Certifying the spin gap of an acyclic C₁₀H₁₂ hydrocarbon in the Hubbard model

The molecule is C₁₀H₁₂, with the SMILES C=CC=CC=CC(=C)C=C. Its 10 carbons, numbered in that order, have one π orbital each, and the nine bonds are 1–2–…–8, 9–10 and 7–9. The Hamiltonian is H = −t Σ hᵢⱼ + U Σ nᵢ↑nᵢ↓, where hᵢⱼ = Σσ (c†ᵢσ cⱼσ + h.c.) hops along a bond. Here t = 1 and U = 6, so energies are in units of t.

For 10 π electrons in this finite lattice model, E(S) is the lowest energy with total spin S. Which spin lies lowest, and by how much?

Bounds are rounded outwards (lower ones down, upper ones up). Gaps and percentages come from the rounded numbers.

The Hückel levels are ±2.0066, ±1.7070, ±1.1897, ±0.7288 and ±0.3367, so 10 free electrons close a shell below a gap of 0.6734. Atom by atom, the frontier orbitals are (0.44, 0.15, −0.39, −0.28, 0.30, 0.38, −0.17, −0.50, 0.06, 0.19) at −0.3367 and (0.44, −0.15, −0.39, 0.28, 0.30, −0.38, −0.17, 0.50, −0.06, 0.19) at 0.3367. Atoms 1, 3, 5, 7 and 10 form one sublattice, against five in the other, so Lieb's theorem gives S = 0, but not the size of the gap. The table has the first four of the six possible spins.

S | multiplets | free electrons | E(S) ≤ (Lanczos vector)
0 | 19,404 | −11.94 | −3.925
1 | 29,700 | −11.26 | −3.694
2 | 12,375 | −9.81 | −3.228
3 | 1,925 | −7.43 | −2.426

The trial states suggest Δ = E(1) − E(0) ≈ 0.231, but a positive lower bound on Δ needs a lower bound on E(1) above −3.925. We minimize ⟨H⟩ over moments for which ⟨A†B⟩ is a positive semidefinite matrix, and verify the dual solution in interval arithmetic. The sector enters as ⟨A†Z⟩ = 0 for Z = Σnᵢ − 10 and the total Sᶻ − S and S⁺, which annihilate a multiplet's top state. Moments are averaged over particle–hole conjugation. Rung 0 draws A and B from 1, cᵢσ, nᵢ, nᵢ↑nᵢ↓, cᵢ↑cᵢ↓ and the spins Sᵢ, and each later rung adds a family, all together with adjoints, spin-rotated images and i ↔ j.

rung | added | moments | seconds | E(0) ≥ | E(1) ≥ | Δ ≥ | Δ ≤
0 | – | 215 and 380 | 0.2 | −11.938 | −11.265 | −7.340 | 8.244
1 | nᵢ↓cᵢ↑ on the 10 atoms | 280 and 515 | 0.3 | −4.795 | −4.461 | −0.536 | 1.101
2 | Sᶻᵢcⱼ↑ + S⁻ᵢcⱼ↓ on the 9 bonds | 487 and 956 | 1.2 | −4.276 | −4.037 | −0.112 | 0.582
3 | Sᶻᵢcₖ↑ + S⁻ᵢcₖ↓ on the 9 pairs i, k two bonds apart | 828 and 1665 | 4.7 | −4.077 | −3.901 | 0.024 | 0.383
4 | nᵢcⱼ↑ on the 9 bonds | 1237 and 2533 | 15 | −4.069 | −3.886 | 0.039 | 0.375
5 | Sᵢ×Sⱼ on the 9 bonds | 1273 and 2659 | 14 | −4.064 | −3.877 | 0.048 | 0.370
6 | c†ᵢσ cⱼσ′ and cᵢσ cⱼσ′ on the 9 bonds | 1552 and 3302 | 26 | −4.058 | −3.862 | 0.063 | 0.364
7 | S⁺ᵢcⱼ↓ on the 9 bonds | 1590 and 4394 | 62 | −4.058 | −3.841 | 0.084 | 0.364

Rung 3 is the first to prove Δ > 0, and the last bracket is 121% as wide as the expected gap. For the other spins, rung 1 without the condition on S⁺ gives E(S) ≥ −3.827 for all S ≥ 2. So the ground state is a singlet, and these bounds put every other spin at least 0.084 higher. The differences of each rung's two lower bounds, 0.334, 0.239, 0.176, 0.183, 0.187, 0.196 and 0.217 from rung 1 on, are only estimates. At rung 3, a rotation-invariant mixture with only ⟨S²⟩ ≥ 2 has 828 moments and gives E(1) ≥ −4.063, a loss of 0.162. Keeping Sᶻ = 1 but dropping the condition on S⁺ gives −3.901, with no loss at these digits.

Some uncertified moments at rung 7, beside the trial states', are:

moment | S = 0, optimum | S = 0, trial | S = 1, optimum | S = 1, trial
⟨Sᶻ₁⟩ | 0.000 | 0.000 | 0.237 | 0.286
⟨Sᶻ₂⟩ | 0.000 | 0.000 | −0.049 | −0.090
⟨Sᶻ₃⟩ | 0.000 | 0.000 | 0.151 | 0.225
⟨Sᶻ₄⟩ | 0.000 | 0.000 | 0.038 | 0.036
⟨Sᶻ₅⟩ | 0.000 | 0.000 | 0.059 | 0.068
⟨Sᶻ₆⟩ | 0.000 | 0.000 | 0.128 | 0.196
⟨Sᶻ₇⟩ | 0.000 | 0.000 | −0.019 | −0.068
⟨Sᶻ₈⟩ | 0.000 | 0.000 | 0.331 | 0.316
⟨h₁₂⟩ | 0.961 | 1.012 | 0.830 | 0.825
⟨h₂₃⟩ | 0.683 | 0.587 | 0.791 | 0.782
⟨h₃₄⟩ | 0.915 | 0.933 | 0.732 | 0.589
⟨h₄₅⟩ | 0.726 | 0.615 | 0.862 | 0.906
⟨h₅₆⟩ | 0.928 | 0.939 | 0.747 | 0.586
⟨h₆₇⟩ | 0.671 | 0.565 | 0.787 | 0.773
⟨h₇₈⟩ | 0.893 | 0.956 | 0.668 | 0.733
⟨h₇₉⟩ | 0.564 | 0.525 | 0.663 | 0.549
electrons per orbital at −0.7288 | 1.483 | 1.464 | 1.401 | 1.417
electrons per orbital at −0.3367 | 1.315 | 1.325 | 1.123 | 1.078
electrons per orbital at 0.3367 | 0.685 | 0.675 | 0.877 | 0.922
electrons per orbital at 0.7288 | 0.517 | 0.536 | 0.600 | 0.583

For other values of U the first rungs give these lower bounds on Δ.

U | E(0) ≤ | E(1) ≤ | difference | rung 1 | rung 2 | rung 3 | rung 4
1 | −9.664 | −9.123 | 0.541 | 0.365 | 0.458 | 0.482 | 0.497
2 | −7.837 | −7.391 | 0.446 | 0.002 | 0.252 | 0.298 | 0.324
4 | −5.351 | −5.038 | 0.313 | −0.428 | −0.013 | 0.088 | 0.110
8 | −3.062 | −2.882 | 0.180 | −0.518 | −0.136 | 0.010 | 0.020
16 | −1.596 | −1.502 | 0.094 | −0.340 | −0.105 | 0.009 | 0.012